Is the ground state in a magnetic field rotationally symmetric?

(a) A particle in the plane has H = −∇² − BL + B²r²/4 + v, with L its angular momentum, B = 10 and v = 2r² − r. Let E(m) be its lowest energy with L = m. Without a field the ground state has m = 0. Prove or refute that it still has.
(b) As in (a), with v = 2r² − 8r.

Bounds are rounded outwards (lower ones down, upper ones up). Differences and percentages come from the rounded numbers as printed.

(a) For ψ = rᵐe^(imθ)f(r) with m ≥ 0, f is a radial function in 2m + 2 dimensions with V = v + B²r²/4 − mB, and E(−m) = E(m) + 2mB.

For m = 0, V = 27r² − r. The state ψ = e^(−a²r²/2) has ⟨rⁿ⁺²⟩/⟨rⁿ⟩ = (n + 2)/(2a²) and ⟨r⟩ = √π/(2a), and kinetic energy a². So ⟨H⟩ = a² + 27/a² − √π/(2a), which has a minimum near a = 2.26, and a = 7/3 gives E(0) ≤ 49/9 + 243/49 − 3√π/14 < 10.03.

For m = 1, V = 27r² − r − 10. For real W(r), integrating ‖f′ + Wf‖² by parts gives H = A†A + U, with A = d/dr + W and U = V + div W − W², where div W = W′ + 3W/r (it is enough to treat f that vanish near r = 0). As A†A ≥ 0, E(1) ≥ inf U, and a number lies under U if the difference can be written with no negative term. With W = ar, U = (27 − a²)r² − r + 4a − 10, and inf U is largest near a = 5.12. For W = 41r/8,
  div W = 41/2 and W² = 1681r²/64
  U = 47r²/64 − r + 21/2
  U − 955/94 = 47r²/64 − r + 16/47 = (47/64)(r − 32/47)² ≥ 0
so E(1) ≥ 955/94 > 10.15.

With the same W, each further unit of m adds 2W/r − B = 1/4 to U. So the bound holds for every m ≥ 1, and the claim is true here.

Uncertified, the levels for m = 0 to 2 are 10.002, 10.199 and 10.446. The proved E(1) − E(0) ≥ 10.15 − 10.03 = 0.12 is 61% of the numerical difference.

(b) For m = 5, V = 27r² − 8r − 50. The state f = e^(−a²r²/2) has ⟨rⁿ⁺²⟩/⟨rⁿ⟩ = (n + 12)/(2a²) and ⟨r⟩ = 693√π/(512a), and kinetic energy 6a². So ⟨H⟩ = 6a² + 162/a² − 693√π/(64a) − 50, which has a minimum near a = 2.20, and a = 7/3 gives E(5) ≤ 98/3 + 1458/49 − 297√π/64 − 50 < 4.20.

For m = 0, V = 27r² − 8r. For real W(r), integrating ‖ψ′ + Wψ‖² by parts gives H = A†A + U, with A = d/dr + W and U = V + div W − W², where div W = W′ + W/r (it is enough to treat ψ that vanish near r = 0). As A†A ≥ 0, E(0) ≥ inf U, and a number lies under U if the difference can be written with no negative term. With W = ar, U = (27 − a²)r² − 8r + 2a, and inf U is largest near a = 4.32. For W = 4r,
  div W = 8 and W² = 16r²
  U = 11r² − 8r + 8
  U − 72/11 = 11r² − 8r + 16/11 = 11(r − 4/11)² ≥ 0
so E(0) ≥ 72/11 > 6.54.

So the claim is false. Uncertified, the levels for m = 0 to 5 are 7.150, 5.977, 5.199, 4.618, 4.159 and 3.786. The proved E(0) − E(5) ≥ 6.54 − 4.2 = 2.34 is 70% of the numerical difference.